A biaxial molecular magnet of spin 17/2 in a field along its medium axis: bounds from sums of squares

A giant spin has the anisotropy D S_z² + E′(S_x² − S_y²), with D = −1 and E′ = −0.1, so that z is its easy axis and y its hard one. The Zeeman field is (40, 0, 0). On the 18 states of S = 17/2, with [S_x, S_y] = iS_z,
H = −0.1 S_x² + 0.1 S_y² − S_z² − 40 S_x.
Bound the lowest eigenvalue E.

Bounds are rounded outwards (lower ones down, upper ones up). Gaps and percentages come from the printed numbers, unless stated otherwise.

A coherent state along the unit vector n has ⟨S_x²⟩ = 68 n_x² + 4.25, so ⟨H⟩ = −6.8 n_x² + 6.8 n_y² − 68 n_z² − 340 n_x − 4.25. At n = (1, 0, 0), E ≤ −351.050. At the unrounded minimum the curvatures of ⟨H⟩/S are 25.60 and 43.20, so harmonic fluctuations would lower its −351.0500 by (√43.20 − √25.60)²/4, to −351.6223 (uncertified). With m the projection on the unrounded best n, the states m = 15/2 and 13/2 lie 34.4 and 69.5 above m = 17/2, and |⟨17/2|H|13/2⟩| ≈ 6.41. Mixing m ≥ 13/2 gives E ≤ −351.6369, m ≥ 9/2 gives E ≤ −351.6483 and m ≥ 1/2 gives E ≤ −351.6484.

Berezin–Lieb. H is an integral over coherent-state projectors, which resolve the identity, of a function found by S_x → 9.5 n_x and S_x² → 9.5·10 n_x² − 4.75. So E is at least that function's minimum on the sphere. The function is −9.5 n_x² + 9.5 n_y² − 95 n_z² − 380 n_x + 4.75. Adding 199.5 (n² − 1) and completing squares, E ≥ 4.75 − 199.5 − 190²/190 ≥ −384.750.

Real squares. Adding 2.33 times the Casimir S_x² + S_y² + S_z² = 80.75 gives H + 188.1475 = 2.23 S_x² + 2.43 S_y² + 1.33 S_z² − 40 S_x. Completing each square, E ≥ −188.1475 − 20²/2.23 ≥ −367.520. Equality would need the sharp values S_x ≈ 8.97, S_y = 0 and S_z = 0, against ΔS_y ΔS_z ≥ |⟨S_x⟩|/2 ≈ 4.485.

Complex squares are positive too, and bring in the commutators:
A = 2.251 S_x − 19.0905, A†A = 5.067001 S_x² − 85.945431 S_x + 364.44719025,
B = 1.351 S_z − 1.819 iS_y, B†B = 3.308761 S_y² + 1.825201 S_z² − 2.457469 S_x.
With 2.351 times the Casimir,
H + 189.84325 = 2.251 S_x² + 2.451 S_y² + 1.351 S_z² − 40 S_x = A†A/2.251 + B†B/1.351 + r S_y² − 19.0905²/2.251,
where r = 2.451 − 1.819²/1.351 ≈ 0.0019 > 0. So E ≥ −189.84325 − 19.0905²/2.251 ≥ −351.748.

Diagonalization gives E ≤ −351.648447, which is about 0.598 below the best coherent state's −351.0500. Gaps are shares of that 0.598. The ground state's unrounded moments give ⟨A†A/2.251⟩ ≈ 0.080, ⟨B†B/1.351⟩ ≈ 0.013 and ⟨r S_y²⟩ ≈ 0.0062. The harmonic estimate is too high by 4.4%. The best sums of squares of polynomials of degree d in the spin give these bounds, beside the (uncertified) moments of their dual solutions. Each row has its own certificate, which isn't printed, so d = 1 can beat the rounded squares above.
d | operators | E ≥ | gap | ⟨S_x²⟩ | ⟨S_y²⟩ | ⟨S_z²⟩ | ⟨S_x⟩ | time
1 | 4 | −351.741895 | 16% | 71.89 | 3.15 | 5.71 | 8.48 | 20 ms
2 | 9 | −351.648448 | 0.00017% | 71.99 | 3.28 | 5.48 | 8.48 | 40 ms
exact | – | −351.648448 | – | 71.99 | 3.28 | 5.48 | 8.48 | –

For other spins, with the linear terms multiplied by S/8.5, the energy, that scale and each method's gap are below. The row S = 17/2 uses the figures above, and the others unrounded ones.
S | E ≤ | scale | Berezin–Lieb | real squares | d = 1 | d = 2
2 | −20.227 | 0.104 | 7279% | 3300% | 84% | ≤0.01%
4 | −78.948 | 0.254 | 6065% | 2845% | 36% | ≤0.01%
17/2 | −351.648 | 0.598 | 5535% | 2654% | 16% | 0.00017%
17 | −1397.801 | 1.25 | 5312% | 2575% | 7.6% | ≤0.01%
34 | −5573.460 | 2.56 | 5207% | 2537% | 3.7% | ≤0.01%